Frustration among ten commuting Pauli strings on five qubits

Each site has a spin ½ with Pauli matrices X, Y, Z, and a string is a product of these. Using the relations among its commuting terms, find the lowest eigenvalue E₀ of
  (a) H = 2Z₁Z₄ + 2Z₁X₅ + 2Y₂Y₃ − Z₄X₅ − 2Z₁X₂X₃ + Z₁Z₂Z₃ − 2Z₂Z₃X₅ + Y₁Y₂Y₄Y₅ − Y₁Y₃Y₄Y₅ − 2Y₂Y₃Z₄X₅
  (b) H = −Y₁Z₄ + Y₁X₅ − Y₂X₃ − Z₄X₅ − Y₁Z₂Z₃ − X₂Y₃Z₄ − Z₂Z₃Z₄ − X₂Y₃X₅ + Z₂Z₃X₅ − Y₁Y₂X₃X₅
  (c) H = −X₁Z₄ − X₁X₅ + Y₂X₃ − Z₄X₅ + X₁Z₂Z₃ − 2X₁X₂Y₃ − X₂Y₃Z₄ − Z₂Z₃Z₄ + Z₁Y₂Y₄Z₅ − 2Y₁X₃Y₄Y₅
  (d) H = −2Z₁X₄ − 2Z₁X₅ − Y₂Y₃ − 2X₄X₅ − 2Z₁Z₂X₃ + 2Z₁X₂Z₃ + 2X₂Z₃X₄ − Z₂X₃X₄ + X₁Y₃Z₄Y₅ − X₁Y₃Y₄Z₅

(a) Give each string the sign that H favours: g₁ = −Z₁Z₄, g₂ = −Z₁X₅, g₃ = −Y₂Y₃, g₄ = Z₄X₅, g₅ = Z₁X₂X₃, g₆ = −Z₁Z₂Z₃, g₇ = Z₂Z₃X₅, g₈ = −Y₁Y₂Y₄Y₅, g₉ = Y₁Y₃Y₄Y₅, g₁₀ = Y₂Y₃Z₄X₅. With the projectors uₖ = (1 − gₖ)/2,
  H = −16 + 4u₁ + 4u₂ + 4u₃ + 2u₄ + 4u₅ + 2u₆ + 4u₇ + 2u₈ + 2u₉ + 4u₁₀.

Where a product is −1, at least one factor is −1. Among the frustrated products are
  g₃g₅g₆ = (Z₁Z₂Z₃)(−Z₁Z₂Z₃) = −1, so u₃ + u₅ + u₆ ≥ 1
  g₁g₂g₃g₁₀ = (Z₄X₅)(−Y₂Y₃)(Y₂Y₃Z₄X₅) = (−Y₂Y₃Z₄X₅)(Y₂Y₃Z₄X₅) = −1, so u₁ + u₂ + u₃ + u₁₀ ≥ 1
  g₄g₈g₉g₁₀ = (−Y₁Y₂X₄Z₅)(Y₁Y₃Y₄Y₅)(Y₂Y₃Z₄X₅) = (−Y₂Y₃Z₄X₅)(Y₂Y₃Z₄X₅) = −1, so u₄ + u₈ + u₉ + u₁₀ ≥ 1
With weights 2, 2 and 2 they add up to 2u₁ + 2u₂ + 4u₃ + 2u₄ + 2u₅ + 2u₆ + 2u₈ + 2u₉ + 4u₁₀ ≥ 6. No coefficient exceeds H's, so E₀ ≥ −16 + 6 = −10.

The strings g₁, g₂, g₃, g₅ and g₈ are independent, so some state has g₁ = g₂ = g₅ = g₈ = 1, g₃ = −1. In it
  g₄ = g₁g₂ = 1
  g₆ = −g₃g₅ = 1
  g₇ = −g₂g₃g₅ = 1
  g₉ = g₃g₈ = −1
  g₁₀ = −g₁g₂g₃ = 1
It pays for g₃ and g₉, and has energy −16 + 4 + 2 = −10. The bounds meet, so E₀ = −10.

(b) Let g₁ = Y₁Z₄, g₂ = −Y₁X₅, g₃ = Y₂X₃, g₄ = Z₄X₅, g₅ = Y₁Z₂Z₃, g₆ = X₂Y₃Z₄, g₇ = Z₂Z₃Z₄, g₈ = X₂Y₃X₅, g₉ = −Z₂Z₃X₅, g₁₀ = Y₁Y₂X₃X₅. Then
  H = −10 + 2u₁ + 2u₂ + 2u₃ + 2u₄ + 2u₅ + 2u₆ + 2u₇ + 2u₈ + 2u₉ + 2u₁₀.

Among the frustrated products are
  g₂g₃g₁₀ = (−Y₁Y₂X₃X₅)(Y₁Y₂X₃X₅) = −1, so u₂ + u₃ + u₁₀ ≥ 1
  g₄g₇g₉ = (Z₂Z₃X₅)(−Z₂Z₃X₅) = −1, so u₄ + u₇ + u₉ ≥ 1
With weights 2 and 2 they add up to 2u₂ + 2u₃ + 2u₄ + 2u₇ + 2u₉ + 2u₁₀ ≥ 4, so E₀ ≥ −10 + 4 = −6.

The strings g₁, g₂, g₃ and g₅ are independent, so some state has g₁ = g₃ = g₅ = 1, g₂ = −1. In it
  g₄ = −g₁g₂ = 1
  g₆ = g₁g₃g₅ = 1
  g₇ = g₁g₅ = 1
  g₈ = −g₂g₃g₅ = 1
  g₉ = g₂g₅ = −1
  g₁₀ = −g₂g₃ = 1
It pays for g₂ and g₉, and has energy −10 + 2 + 2 = −6. The bounds meet, so E₀ = −6.

(c) Let g₁ = X₁Z₄, g₂ = X₁X₅, g₃ = −Y₂X₃, g₄ = Z₄X₅, g₅ = −X₁Z₂Z₃, g₆ = X₁X₂Y₃, g₇ = X₂Y₃Z₄, g₈ = Z₂Z₃Z₄, g₉ = −Z₁Y₂Y₄Z₅, g₁₀ = Y₁X₃Y₄Y₅. Then
  H = −12 + 2u₁ + 2u₂ + 2u₃ + 2u₄ + 2u₅ + 4u₆ + 2u₇ + 2u₈ + 2u₉ + 4u₁₀.

Among the frustrated products are
  g₁g₅g₈ = (−Z₂Z₃Z₄)(Z₂Z₃Z₄) = −1, so u₁ + u₅ + u₈ ≥ 1
  g₂g₃g₉g₁₀ = (−X₁Y₂X₃X₅)(−Z₁Y₂Y₄Z₅)(Y₁X₃Y₄Y₅) = (−Y₁X₃Y₄Y₅)(Y₁X₃Y₄Y₅) = −1, so u₂ + u₃ + u₉ + u₁₀ ≥ 1
With weights 2 and 2 they add up to 2u₁ + 2u₂ + 2u₃ + 2u₅ + 2u₈ + 2u₉ + 2u₁₀ ≥ 4, so E₀ ≥ −12 + 4 = −8.

The strings g₁, g₂, g₃, g₅ and g₉ are independent, so some state has g₁ = g₂ = g₃ = g₅ = 1, g₉ = −1. In it
  g₄ = g₁g₂ = 1
  g₆ = g₃g₅ = 1
  g₇ = g₁g₃g₅ = 1
  g₈ = −g₁g₅ = −1
  g₁₀ = −g₂g₃g₉ = 1
It pays for g₈ and g₉, and has energy −12 + 2 + 2 = −8. The bounds meet, so E₀ = −8.

(d) Let g₁ = Z₁X₄, g₂ = Z₁X₅, g₃ = Y₂Y₃, g₄ = X₄X₅, g₅ = Z₁Z₂X₃, g₆ = −Z₁X₂Z₃, g₇ = −X₂Z₃X₄, g₈ = Z₂X₃X₄, g₉ = −X₁Y₃Z₄Y₅, g₁₀ = X₁Y₃Y₄Z₅. Then
  H = −16 + 4u₁ + 4u₂ + 2u₃ + 4u₄ + 4u₅ + 4u₆ + 4u₇ + 2u₈ + 2u₉ + 2u₁₀.

Among the frustrated products are
  g₃g₇g₈ = (−Z₂X₃X₄)(Z₂X₃X₄) = −1, so u₃ + u₇ + u₈ ≥ 1
  g₄g₉g₁₀ = (−X₁Y₃Y₄Z₅)(X₁Y₃Y₄Z₅) = −1, so u₄ + u₉ + u₁₀ ≥ 1
With weights 2 and 2 they add up to 2u₃ + 2u₄ + 2u₇ + 2u₈ + 2u₉ + 2u₁₀ ≥ 4, so E₀ ≥ −16 + 4 = −12.

The strings g₁, g₂, g₃, g₅ and g₉ are independent, so some state has g₁ = g₂ = g₅ = g₉ = 1, g₃ = −1. In it
  g₄ = g₁g₂ = 1
  g₆ = −g₃g₅ = 1
  g₇ = −g₁g₃g₅ = 1
  g₈ = g₁g₅ = 1
  g₁₀ = −g₁g₂g₉ = −1
It pays for g₃ and g₁₀, and has energy −16 + 2 + 2 = −12. The bounds meet, so E₀ = −12.